Proving Temple's hypothesis for ¹Σg⁺, ³Σu⁺ and ¹Σu⁺ in H₇⁵⁺ (line, R = 2 bohr)

Two electrons move in the continuum around fixed nuclei: H(1), H(2), H(3), H(4), H(5), H(6) and H(7) lie on a line in that order, with spacing R, where R = 2. In atomic units Ĥ = h₁ + h₂ + 1/r₁₂, with h = −∇²/2 − 1/r_H(1) − 1/r_H(2) − 1/r_H(3) − 1/r_H(4) − 1/r_H(5) − 1/r_H(6) − 1/r_H(7). Energies omit the nuclear repulsion, 6·1/2 + 5·1/4 + 4·1/6 + 3·1/8 + 2·1/10 + 1/12 = 5.575. The point group is D∞h, of whose rotations about the z axis only multiples of 45° are used to sort the states. In each of the sectors ¹Σg⁺ (totally symmetric), ³Σu⁺ (transforming like z) and ¹Σu⁺, the levels are E₀ ≤ E₁ ≤ …, with each multiplet counted once. How much repulsion must a bound on E₁ keep for Temple's inequality to bound E₀?

Bounds are rounded outwards (lower ones and ρ down, upper ones up). Gaps and widths come from the printed numbers, and the gaps are rounded up.

For a normalized ψ of K symmetrized correlated Gaussians, λ = ⟨Ĥ⟩ is an upper bound and r = (Ĥ − λ)ψ is the residual. If λ < ρ ≤ E₁, then (Ĥ − E₀)(Ĥ − ρ) ≥ 0, which gives Temple's E₀ ≥ λ − ‖r‖²/(ρ − λ). Even with half its kinetic energy, h is certified to stay above −3.9. So with T the electrons' kinetic energy and any s > 0, Ĥ + c ≥ (T + s)/2 for c = 7.8 + s/2. Dividing the product by Ĥ + c discounts the residual's short wavelengths, and gives the weighted bound E₀ ≥ λ − μ(ρ + c)/(ρ − λ) for a certified μ ≥ 2⟨r|(T + s)⁻¹|r⟩. Both norms are rounded up far enough to cover the rounding of λ.

The states of h below −1.23 are counted by the eigenvalues above 1 of its Birman–Schwinger kernel. Expanding that in 1995 Sturmians, with a bound on the rest, shows that eigenvalue number 15 is at most 0.995, so there are only 14: 5×σg + 3×σu + 2×πu + πg. Gaussian orbitals |i⟩ approximate those, and πg + πu + σu + σg more allow for correlation. Bounds on their residuals prove h ≥ Σ eᵢ|i⟩⟨i| − 1.23(1 − P), where P projects on all 20. These are the main ones used below, with their radius about the centre of charge, their mean inverse distance from each kind of centre (which shows where they sit) and their e:

orbital | √⟨r²⟩ | ⟨1/r_H(1)⟩ | ⟨1/r_H(2)⟩ | ⟨1/r_H(3)⟩ | ⟨1/r_H(4)⟩ | e
1σg | 2.07 | 0.18 | 0.31 | 0.61 | 0.81 | −2.4373
1σu | 3.13 | 0.23 | 0.45 | 0.60 | 0.40 | −2.2854
2σg | 3.81 | 0.29 | 0.53 | 0.37 | 0.51 | −2.1095
2σu | 4.30 | 0.36 | 0.47 | 0.42 | 0.33 | −1.9296
3σg | 4.4 | 0.39 | 0.34 | 0.44 | 0.50 | −1.7349
1πu | 2.8 | 0.17 | 0.26 | 0.38 | 0.46 | −1.5581
3σu | 5.3 | 0.50 | 0.38 | 0.29 | 0.26 | −1.4840
1πg | 3.8 | 0.20 | 0.30 | 0.35 | 0.31 | −1.4152
5σg | 3.5 | 0.16 | 0.23 | 0.32 | 0.39 | −1.3158

Without repulsion a configuration has its bare energy, the sum of its e. A state with an electron outside P is only known to lie above −2.4373 − 1.23 = −3.6673, a ceiling on every bound from these orbitals. Bazley's projection restores part of the repulsion: by Cauchy–Schwarz, 1/r₁₂ is at least the operator that is (Q r₁₂ Q)⁻¹ on a set Q of configurations and 0 elsewhere, so that replacement lowers every level. A bound is set either by an eigenvalue of the matrix inside Q or by something left outside. Q starts from the lowest two configurations. Each later step adds the lowest one outside if that holds the bound down, and otherwise the one that gains most at that step. The first few give a certificate: with their bare energies D on a diagonal and a rounded matrix M ≥ Q r₁₂ Q, completing squares in D + M⁻¹ − x leaves as many negative ones as there are eigenvalues below x. That is done with the exact M⁻¹ and shown rounded, without terms under 0.0005, and rounding M and x can leave it a little below the table's row for the same configurations. The conclusions use each table's last row, and not these short certificates. Each table also shows how far below λ the two bounds on E₀ fall with that ρ, rounded up.

¹Σg⁺ has 6·7/2 (σg⊗σg) + 4·5/2 (σu⊗σu) + 3·4/2 (πu⊗πu) + 2·3/2 (πg⊗πg) = 40 configurations. With K = 256 (130 s), λ = −4.474678, ‖r‖² = 0.0283, s = 2, c = 8.8 and μ = 1.91×10⁻⁵.

added to Q | its bare energy | ρ set by | ρ | ρ − λ | Temple gap | weighted gap
nothing |  | (1σu)² | −4.571 | −0.096322 | no bound | no bound
(1σg)² | −2.4373 − 2.4373 = −4.8746 | 1σg 2σg | −4.547 | −0.072322 | no bound | no bound
(1σu)² | −2.2854 − 2.2854 = −4.5708 | Q's matrix | −4.500 | −0.025322 | no bound | no bound
1σg 2σg | −2.4373 − 2.1095 = −4.5468 | Q's matrix | −4.270 | 0.204678 | 0.139 | 0.000423
1σu 2σu | −2.2854 − 1.9296 = −4.2150 | Q's matrix | −4.264 | 0.210678 | 0.135 | 0.000412
(2σg)² | −2.1095 − 2.1095 = −4.2190 | Q's matrix | −4.261 | 0.213678 | 0.133 | 0.000406
1σg 5σg | −2.4373 − 1.3158 = −3.7531 | Q's matrix | −4.259 | 0.215678 | 0.132 | 0.000403
all 40 |  | Q's matrix | −4.248 | 0.226678 | 0.125 | 0.000384

In this order it takes three configurations to lift ρ above λ. For the first three, with x = −4.272:

rows of M | rows of M⁻¹, to four decimals | diagonal of D + M⁻¹ − x
2.60  −0.91  0.86 | 0.4361  0.0781  −0.0728 | −0.1665
−0.91  3.82  −1.35 | 0.0781  0.3145  0.0966 | 0.0157
0.86  −1.35  3.70 | −0.0728  0.0966  0.3224 | 0.0476

The quadratic form is about −0.167(v₁ − 0.469v₂ + 0.437v₃)² + 0.0795(v₃ + 0.785v₂)² + 0.0034v₂². Outside Q nothing is below (2σg)² at −4.2190, so E₁ ≥ −4.272, against the table's −4.270.

³Σu⁺ has 6·4 (σg⊗σu) + 3·2 (πu⊗πg) = 30 configurations. With K = 128 (37 s), λ = −4.45454, ‖r‖² = 0.0643, s = 2, c = 8.8 and μ = 0.000124.

added to Q | its bare energy | ρ set by | ρ | ρ − λ | Temple gap | weighted gap
nothing |  | 1σu 2σg | −4.395 | 0.05954 | 1.08 | 0.00918
1σg 1σu | −2.4373 − 2.2854 = −4.7227 | 1σu 2σg | −4.395 | 0.05954 | 1.08 | 0.00918
1σu 2σg | −2.2854 − 2.1095 = −4.3949 | 1σg 2σu | −4.367 | 0.08754 | 0.735 | 0.00628
1σg 2σu | −2.4373 − 1.9296 = −4.3669 | Q's matrix | −4.187 | 0.26754 | 0.241 | 0.00214
2σg 2σu | −2.1095 − 1.9296 = −4.0391 | Q's matrix | −4.177 | 0.27754 | 0.232 | 0.00207
1σu 3σg | −2.2854 − 1.7349 = −4.0203 | Q's matrix | −4.173 | 0.28154 | 0.229 | 0.00204
2σu 3σg | −1.9296 − 1.7349 = −3.6645 | Q's matrix | −4.171 | 0.28354 | 0.227 | 0.00203
all 30 |  | Q's matrix | −4.169 | 0.28554 | 0.226 | 0.00202

Dropping the repulsion already gives ρ > λ. For the first three, with x = −4.189:

rows of M | rows of M⁻¹, to four decimals | diagonal of D + M⁻¹ − x
4.27  −1.32  0.72 | 0.2574  0.0580  −0.0312 | −0.2763
−1.32  5.41  −0.84 | 0.0580  0.2036  0.0295 | −0.0023
0.72  −0.84  4.38 | −0.0312  0.0295  0.2391 | 0.0612

The quadratic form is about −0.276(v₁ − 0.210v₂ + 0.113v₃)² + 0.0647(v₃ + 0.355v₂)² + 0.0017v₂². Outside Q nothing is below 2σg 2σu at −4.0391, so E₁ ≥ −4.189, against the table's −4.187.

¹Σu⁺ has 6·4 (σg⊗σu) + 3·2 (πu⊗πg) = 30 configurations. With K = 128 (37 s), λ = −4.29940, ‖r‖² = 0.0871, s = 2, c = 8.8 and μ = 0.000239.

added to Q | its bare energy | ρ set by | ρ | ρ − λ | Temple gap | weighted gap
nothing |  | 1σu 2σg | −4.395 | −0.09560 | no bound | no bound
1σg 1σu | −2.4373 − 2.2854 = −4.7227 | 1σg 2σu | −4.367 | −0.06760 | no bound | no bound
1σu 2σg | −2.2854 − 2.1095 = −4.3949 | Q's matrix | −4.320 | −0.02060 | no bound | no bound
1σg 2σu | −2.4373 − 1.9296 = −4.3669 | Q's matrix | −4.091 | 0.20840 | 0.418 | 0.00541
1σu 3σg | −2.2854 − 1.7349 = −4.0203 | Q's matrix | −4.083 | 0.21640 | 0.403 | 0.00521
1σg 3σu | −2.4373 − 1.4840 = −3.9213 | Q's matrix | −4.080 | 0.21940 | 0.397 | 0.00515
1πu 1πg | −1.5581 − 1.4152 = −2.9733 | Q's matrix | −4.079 | 0.22040 | 0.396 | 0.00512
all 30 |  | Q's matrix | −4.070 | 0.22940 | 0.380 | 0.00493

In this order it takes three configurations to lift ρ above λ. For the first three, with x = −4.093:

rows of M | rows of M⁻¹, to four decimals | diagonal of D + M⁻¹ − x
2.45  −0.59  0.97 | 0.4563  0.0515  −0.0904 | −0.1734
−0.59  3.14  −1.19 | 0.0515  0.3624  0.0904 | 0.0605
0.97  −1.19  4.22 | −0.0904  0.0904  0.2832 | 0.0093

The quadratic form is about −0.173(v₁ − 0.297v₂ + 0.521v₃)² + 0.0758(v₂ + 0.838v₃)² + 0.0032v₃². Outside Q nothing is below 2σg 2σu at −4.0391, so E₁ ≥ −4.093, against the table's −4.091.

Below, E₀ is enclosed by λ and the smallest gap. Separate Ritz calculations bound E₁ from above. The width of E₀'s enclosure is given relative to the ionization energy (the ion's ground energy, from a separate trial function, less this level's upper bound: −2.427 + 4.474 = 2.047 for ¹Σg⁺, −2.427 + 4.454 = 2.027 for ³Σu⁺, −2.427 + 4.299 = 1.872 for ¹Σu⁺).

sector | leading configurations of E₀ → E₁ (uncertified) | E₀ | width | E₁ | E₁ − E₀
¹Σg⁺ | (1σg)² (62%) → (1σu)² (29%) | [−4.475062, −4.474678] | 0.019% | [−4.248, −4.212] | [0.226, 0.264]
³Σu⁺ | 1σg 1σu (92%) → 1σu 2σg (80%) | [−4.45656, −4.45454] | 0.10% | [−4.169, −4.149] | [0.285, 0.308]
¹Σu⁺ | 1σg 1σu (63%) → 1σu 2σg (26%) | [−4.30433, −4.29940] | 0.26% | [−4.07, −4.019] | [0.229, 0.286]

The lowest triplet is ³Σu⁺, as the same methods give ³Σg⁺ ≥ −4.2906, ³Πu ≥ −3.6916 and at least −3.6673 in every other sector.